Casimir bounds for Cu₅Fe₂ as a pair of butterflies sharing a wing tip

Sites 1, 2, 4, 5, 6 are Cu²⁺ (s = 1/2); sites 3, 7 are Fe³⁺ (s = 5/2). H = Σ J Sᵢ·Sⱼ over 10 bonds (model values, cm⁻¹):
J = 30 on 1–4, 2–4, 4–5, 4–6
J = 20 on 1–3, 2–3, 5–7, 6–7
J = 10 on 1–2, 5–6
Bound E₀, the lowest of its 1152 energies, by splitting H into solvable pieces.

Bounds are rounded outwards (lower ones down, upper ones up). Gaps, the slack and its shares come from the printed numbers.

If H is a sum of pieces, E₀ is at least the sum of their lowest eigenvalues. S(A) sums the spins on the sites A, so S(A)² = Σ s(s+1) + 2Σ Sᵢ·Sⱼ. Two such spins of sizes a and b, coupled to c (written a ⊗ b → c), have S(A)·S(B) = [c(c+1) − a(a+1) − b(b+1)]/2. Images are under the 8 symmetries generated by (5 6), (1 2) and (1 5)(2 6)(3 7).

Minimizing each bond, E₀ ≥ −2×10×(1/2)×(1/2 + 1) − 4×20×(1/2)×(5/2 + 1) − 4×30×(1/2)×(1/2 + 1) = −245. That would need S₄·S(1,2,5,6) = −4×0.75 = −3, below its minimum −1.5.

A star is a site with some of its neighbours. A linear program shares the couplings among stars:
  10 S₄·S(1,2,5,6) ≥ −10×(1/2)×(2 + 1) = −15
  5 S₁·S(2,3,4) ≥ −5×(1/2)×(7/2 + 1) = −11.25; likewise S₂·S(1,3,4), S₅·S(4,6,7) and S₆·S(4,5,7)
  15 S₁·S(3,4) ≥ −15×(1/2)×(3 + 1) = −30; likewise S₂·S(3,4), S₅·S(4,7) and S₆·S(4,7)
Pairs in several pieces get their full J: 2×5 = 10 on 1–2; 15 + 5 = 20 on 1–3; 15 + 10 + 5 = 30 on 1–4 (and pairs equivalent by symmetry). So E₀ ≥ −15 − 4×11.25 − 4×30 = −180. No weights do better: ⟨Sᵢ·Sⱼ⟩ = −0.25 on 1–2, 5–6; −1.625 on 1–3, 2–3, 5–7, 6–7; −0.375 on 1–4, 2–4, 4–5, 4–6 obeys all such inequalities at this energy. But it makes S(1,2,3)² = 10.25 + 2×(−0.25 − 2×1.625) = 3.25, below its minimum 3.75.

Adding triangles:
  20 S₁·S(3,4) ≥ −20×(1/2)×(3 + 1) = −40; likewise S₂·S(3,4), S₅·S(4,7) and S₆·S(4,7)
  5 S(1,2,4)² ≥ 5×(1/2)×(3/2) = 3.75; likewise S(4,5,6)²
Pairs in several pieces get their full J: 20 + 10 = 30 on 1–4 (and pairs equivalent by symmetry). Subtract the squares' s(s+1) terms, 30×0.75 = 22.5. So E₀ ≥ −4×40 + 2×3.75 − 22.5 = −175. Bicliques such as S(1,2)·S(3,4) gain nothing.

S(A)², S(B)² and S(A)·S(B) commute, so mixed pieces are solvable too, bonded or not:
  10 S₄·S(1,2,5,6) ≥ −10×(1/2)×(2 + 1) = −15
  20 S(1,2)·S(3,4) + 5 S(1,2)² is least at 1 ⊗ 3 → 2: 20×(−4) + 5×2 = −70 [2 images]
Pairs in several pieces get their full J: 20 + 10 = 30 on 1–4 (and pairs equivalent by symmetry). Subtract the squares' s(s+1) terms, 20×0.75 = 15. So E₀ ≥ −15 − 2×70 − 15 = −170.

Any state's mean energy bounds E₀ from above. A collinear state with 3, 4, 7 down frustrates 1–2, 5–6 and gives −4×25 − 4×7.5 + 2×2.5 = −125. In a coupled state Sᵢ acts as gᵢS(A) (projection theorem), with g = 1 at first. Joining A to B adds the energy K times the product S(A)·S(B), where K = Σ J gᵢgⱼ over the bonds between them:
  Align S(1,2) to 1: g = 1/2, inner bonds 10×0.25 = 2.5.
  Align S(3,4) to 3: g = 1/6 for s = 1/2 and 5/6 for s = 5/2.
  Align S(5,6) to 1: g = 1/2, inner bonds 10×0.25 = 2.5.
  S(5,6) with S₇, 1 ⊗ 5/2 → 3/2: product (3.75 − 2 − 8.75)/2 = −3.5, K = 2×20×(1/2) = 20, energy −70; g scales by (2 − 3.5)/3.75 = −2/5 and 7/5.
  S(1,2) with S(3,4), 1 ⊗ 3 → 2: product (6 − 2 − 12)/2 = −4, K = 2×20×(1/2)×(5/6) + 2×30×(1/6)×(1/2) = 65/3, energy −260/3; g scales by (2 − 4)/6 = −1/3 and 4/3.
  S(1,2,3,4) with S(5,6,7), 2 ⊗ 3/2 → 7/2: product (15.75 − 6 − 3.75)/2 = 3, K = 2×30×(−1/5)×(2/9) = −8/3, energy −8.
So E₀ ≤ 2×2.5 − 70 − 260/3 − 8 = −479/3, with S = 7/2.

method | certified E₀ | relative gap to −165.83
10 bonds | ≥ −245.00 | 48%
+ 29 stars | ≥ −180.00 | 8.5%
+ 4 triangles | ≥ −175.00 | 5.5%
+ 2 bicliques | ≥ −175.00 | 5.5%
3 pieces as above | ≥ −170.00 | 2.5%
SDP, ⟨O†O⟩ ≥ 0 for O linear in the spins (7 moments, <0.1 s) | ≥ −279.94 | 69%
SDP, O quadratic (39 moments, <0.1 s) | ≥ −166.34 | 0.31%
collinear | ≤ −125.00 | 25%
coupled | ≤ −159.66 | 3.7%
diagonalization (blocks ≤ 32, <0.1 s) | −165.84 to −165.83 | 0

Uncertified ⟨Sᵢ·Sⱼ⟩, averaged over images, in the ground state (coupled state in brackets): 0.25 (0.25) on 1–2, −1.66 (−1.71) on 1–3, −0.32 (−0.23) on 1–4. The last split's slack, −165.83 + 170 = 4.17, divides among its pieces by how far their means in that state (from unrounded correlations) exceed their minima:
piece | mean | minimum | share with images
10 S₄·S(1,2,5,6) | −12.69 | −15 | 55%
20 S(1,2)·S(3,4) + 5 S(1,2)² | −69.07 | −70 | 45%

Diagonalization finds S = 7/2 for the ground state. It puts other total spins, led by 5/2, above −160.50, so at least 5.33 cm⁻¹ higher.